Frustrating spins 1/2 on a 12-site fragment of the face-centred cubic lattice

All 12 sites have spin s = 1/2. H = Σ J Sᵢ·Sⱼ over 20 bonds:
J = 2 on 6–8, 6–9, 8–11, 9–11
J = 1 on 1–8, 2–9, 3–8, 4–9, 5–8, 7–9, 8–10, 9–12
J = x on 1–5, 1–6, 2–6, 2–7, 3–10, 3–11, 4–11, 4–12
As x rises from 0, bound the first point x* at which the ground state's total spin changes.

Bounds are rounded outwards (lower ones down, upper ones up), and the intercepts and slopes of the states' lines are rounded up. Percentages come from the printed bounds.

Write H = A + xB. For x ≤ 0, Lieb–Mattis applies to the sublattices {1…7,10,11,12} and {8,9}, of spins 10×1/2 = 5 and 2×1/2 = 1, so S = 4. Let E be the lowest energy with S = 4, and F that of the other 6 sectors. Certified diagonalization (<0.1 s) gives, at x = 0:
S | multiplets | energy ≥ | slope ⟨B⟩ ≤
0 | 132 | −4.523 | 0.929
1 | 297 | −4.694 | 1.140
2 | 275 | −4.926 | 1.389
3 | 154 | −5.170 | 1.637
4 | 54 | −5.409 | 1.882
5 | 11 | −1.387 | 1.829
6 | 1 | 3.999 | 2.001

Split B into solvable pieces, with S(…) summing spins:
  S₁·S(5,6) ≥ −(1/2)×(1 + 1) = −1; likewise S₂·S(6,7), S₃·S(10,11) and S₄·S(11,12)
So B ≥ −4×1 = −4. By Weyl, F ≥ −5.17 − 4x while E's state at x = 0 gives E ≤ −5.408 + 1.882x, so x* ≥ 0.238/5.882 ≥ 0.0404.

E and F are concave, so they lie above their chords and below their states' lines ⟨A⟩ + x⟨B⟩. The spin holds while one of E's lines is under F's chords, and has changed once one of F's lines is under E's chords. A coarse scan first finds the spin changed at x = 0.5, so start there.
x = 0.5: E ≥ −4.482 with line −5.391 + 1.82x, and F ≥ −5.596 (S = 0) with line −3.921 − 3.346x.
  −5.408 + 1.882x minus F's chord is −0.238 at 0 and 1.129 at 0.5, so x* ≥ 0.5×0.238/1.367 ≥ 0.087.
  −3.921 − 3.346x minus E's chord is 1.488 at 0 and −1.112 at 0.5, so x* ≤ 0.5×1.488/2.6 ≤ 0.29.
x = 0.2: E ≥ −5.035 with line −5.406 + 1.863x, and F ≥ −4.892 (S = 3) with line −5.06 + 0.845x.
  [0, 0.2] is safe: at worst, at 0.2, −5.033 < −4.892.
  −5.406 + 1.863x minus F's chord is −0.1414 at 0.2 and 1.1215 at 0.5, so x* ≥ 0.2 + 0.3×0.1414/1.2629 ≥ 0.233.
  −3.921 − 3.346x minus E's chord is 0.4448 at 0.2 and −1.112 at 0.5, so x* ≤ 0.2 + 0.3×0.4448/1.5568 ≤ 0.286.
x = 0.3: E ≥ −4.849 with line −5.403 + 1.851x, and F ≥ −4.937 (S = 0) with line −3.967 − 3.231x.
  −5.403 + 1.851x minus F's chord is −0.1408 at 0.2 and 0.0893 at 0.3, so x* ≥ 0.2 + 0.1×0.1408/0.2301 ≥ 0.261.
  −3.967 − 3.231x minus E's chord is 0.4218 at 0.2 and −0.0873 at 0.3, so x* ≤ 0.2 + 0.1×0.4218/0.5091 ≤ 0.283.
x = 0.27: E ≥ −4.9043 with line −5.4048 + 1.8543x, and F ≥ −4.8412 (S = 3) with line −5.0134 + 0.638x.
  [0.2, 0.27] is safe: at worst, at 0.27, −4.904 < −4.842.
  −5.4048 + 1.8543x minus F's chord is −0.062939 at 0.27 and 0.08849 at 0.3, so x* ≥ 0.27 + 0.03×0.062939/0.151429 ≥ 0.2824.
  −3.967 − 3.231x minus E's chord is 0.06493 at 0.27 and −0.0873 at 0.3, so x* ≤ 0.27 + 0.03×0.06493/0.15223 ≤ 0.2828.

So 0.2824 ≤ x* ≤ 0.2828. The width is 0.14% of the lower end, and Weyl's bound reached 14% of that end. To first order in x, S = 0 would cross at (−4.523 + 5.409)/(1.882 − 0.929) ≈ 0.930. Classical spins start to cant near 0.360. Further diagonalization finds a ground state with S = 0 at x = 0.284, 0.5, 1, 1.5, 2, 3, 5 and 10.